Lower bounds from smaller clusters, for t p p̄ K⁻

Four point charges move in continuous three-dimensional space, with H = Σ pᵢ²/2mᵢ + Σᵢ<ⱼ qᵢqⱼ/rᵢⱼ and ħ = 1. Particles 1 to 4 are t, p, p̄, K⁻, with charges +1, +1, −1, −1 and masses 26.58, 8.88, 8.88, 4.672 in muon masses, so that energies are in muonic hartree. Only Coulomb forces act, and nothing decays. E is the bottom of the spectrum, at zero total momentum. Labels such as 13 name groups of particles. Bound E by splitting H.

Bounds are rounded outwards (lower ones down, upper ones up). Gaps, and percentages of them, come from the printed numbers.

If H is split into pieces, E is at least the sum of their ground energies. An attraction −g/r with kinetic energy νk²/2, where the momentum k is conjugate to the separation, has the ground energy −g²/(2ν). An isolated pair has ν = 1/mᵢ + 1/mⱼ:
attracting pairs | g | ν | energy alone
13 | 1 | 1/26.58 + 1/8.88 | −3.328
14 | 1 | 1/26.58 + 1/4.672 | −1.987
23 | 1 | 1/8.88 + 1/8.88 | −2.22
24 | 1 | 1/8.88 + 1/4.672 | −1.531

Drop the repulsions (12, 34) and divide each particle's kinetic energy equally among its attractions. Rounded down, the pairs get ν₁₃ = 0.07511; ν₁₄ = 0.1258; ν₂₃ = 0.1126; ν₂₄ = 0.1633, so E ≥ −½[1/0.07511 + 1/0.1258 + 1/0.1126 + 1/0.1633] ≥ −18.134. Better, particle 1 gives 0.73 to 13 and 0.27 to 14; 2 gives 0.87 to 23 and 0.13 to 24; 3 gives 0.82 to 13 and 0.18 to 23; 4 gives 0.51 to 14 and 0.49 to 24. Then ν₁₃ = 0.1198; ν₁₄ = 0.1193; ν₂₃ = 0.1182; ν₂₄ = 0.1195, and E ≥ −½[1/0.1198 + 1/0.1193 + 1/0.1182 + 1/0.1195] ≥ −16.779.

At zero total momentum p₁ can be eliminated, and any combination Σcₙpₙ with cⱼ − cᵢ = 1 (and c₁ = 0) is conjugate to the separation of i and j. A semidefinite program picks
k₁₃ = 0.46p₂ + p₃ + 0.26p₄, ν₁₃ = 0.1272
k₁₄ = 0.29p₂ + 0.14p₃ + p₄, ν₁₄ = 0.1742
k₂₃ = −0.67p₂ + 0.33p₃ − 0.18p₄, ν₂₃ = 0.1616
k₂₄ = −0.43p₂ − 0.09p₃ + 0.57p₄, ν₂₄ = 0.194
To three decimals, Σνk² is 0.15p₂² + 0.15p₃² + 0.251p₄² + 0.075p₂·p₃ + 0.075p₂·p₄ + 0.076p₃·p₄, and twice the kinetic energy is 0.15p₂² + 0.15p₃² + 0.252p₄² + 0.075p₂·p₃ + 0.075p₂·p₄ + 0.075p₃·p₄. Unrounded, the latter minus the former is positive semidefinite. So E ≥ −½[1/0.1272 + 1/0.1742 + 1/0.1616 + 1/0.194] ≥ −12.473.

A triple can also keep part of a repulsion. Each takes a positive part of the kinetic form, which fixes its three ν (rounded here, with their shares of the isolated values; the rest of each is spent in triples that lack that pair). Its energy is at least inf (hφ)/φ for its Hamiltonian h and any φ > 0 (Barta). Here log φ is a polynomial of 255 terms in compactified distances, and Bernstein expansions verify the infimum. With optimized shares:
134: potential −0.48/r₁₃ − 0.64/r₁₄ + 0.61/r₃₄, with ν₁₃ = 0.06794 (45%), ν₁₄ = 0.11738 (47%), ν₃₄ = 0.06044 (19%). Its pair 14 alone would have −1.745, and the triple is above −1.7620.
234: potential −0.32/r₂₃ − 0.51/r₂₄ + 0.39/r₃₄, with ν₂₃ = 0.07854 (35%), ν₂₄ = 0.14177 (43%), ν₃₄ = 0.01667 (5.1%). Its pair 24 alone would have −0.9173, and the triple is above −0.9312.
123: potential −0.52/r₁₃ − 0.68/r₂₃ + 0.68/r₁₂, with ν₁₃ = 0.08115 (54%), ν₂₃ = 0.13181 (59%), ν₁₂ = 0.01646 (11%). Its pair 23 alone would have −1.754, and the triple is above −1.7657.
124: potential −0.36/r₁₄ − 0.49/r₂₄ + 0.32/r₁₂, with ν₁₄ = 0.1149 (46%), ν₂₄ = 0.1553 (48%), ν₁₂ = 0.0073 (4.9%). Its pair 24 alone would have −0.7730, and the triple is above −0.9426.
So E ≥ −1.7620 − 0.9312 − 1.7657 − 0.9426 ≥ −5.402.

Alternatively, keep all six forces. At each distance R of its nuclei, a hydrogen molecule's electrons lie above the clamped curve W(R), which includes 1/R and is bounded below separately. Let −ε(s) be the resulting lower bound on the nuclear motion sk²/2 + W, so that ε(0) = 1.1746. Let 3 and 4 play the molecule's electrons, with an inverse mass of at least a = 0.1126, and keep only the relative motion of 1 and 2, whose inverse masses, rounded down, add up to ν = 0.15022. Scaling gives s = ν/a ≥ 1.3, and E ≥ −ε/a = −1.0118/0.1126 ≥ −8.986. Better, give a share θ of the whole potential to this molecule, with a = 0.1126, and the rest to a second, of opposite charges, in which 1 and 2 play the electrons, with inverse mass b = 0.03762. What is left lets the nuclei vibrate with s = (0.15022 − 2b)/a ≥ 0.66 and (0.3266 − 2a)/b ≥ 2.6. So E ≥ −1.0118θ²/a − 1.0118(1 − θ)²/b, whose maximum, near θ = 0.750, is at least −6.736. The value ε = 1.0118 isn't set by the well, but is all that is proved about W beyond R = 170.

From above, 200 correlated Gaussians give E ≤ −4.865, in ball arithmetic. Relative to that energy:
pieces | E ≥ | gap | seconds
pairs, equal shares | −18.134 | 273% | –
pairs, tuned shares | −16.779 | 245% | –
pairs, mixed momenta | −12.473 | 156% | 0.05
triples | −5.402 | 11% | 110
one hydrogen molecule | −8.986 | 85% | –
two hydrogen molecules | −6.736 | 38% | –
Thus −5.402 ≤ E ≤ −4.865, from the row for triples. Triples close 93% of the gap that pairs leave.

The rest is uncertified. The triples' own trial energies add up to −5.356, so up to about 8.6% of their gap comes from bounding them, and the rest from the splitting. With the repulsions dropped, the best triples would give about −12.0. In the Gaussian state the repulsion is 1.15 (12) and 1.11 (34), or 30% of the pairs' gap of 7.608. Each triple's mean in that state exceeds its bound. The last column is the loss, relative to |E|, of the best splitting without that triple and its copies.
triple | mean | excess, over all copies | loss without it
134 | −1.5975 | 0.1645 | 21%
234 | −0.8168 | 0.1144 | 13%
123 | −1.6536 | 0.1121 | 33%
124 | −0.7978 | 0.1448 | 14%

The relaxations' optimal ⟨1/r⟩, beside the Gaussian state's:
pairs | coupling | pairs' optimum | triples' optimum | Gaussians
12 | +1 | dropped | 1.9 | 1.15
13 | −1 | 7.86 | 5.3 | 6.41
14 | −1 | 5.74 | 3.0 | 1.27
23 | −1 | 6.19 | 3.0 | 1.31
24 | −1 | 5.15 | 2.9 | 3.00
34 | +1 | dropped | 1.6 | 1.11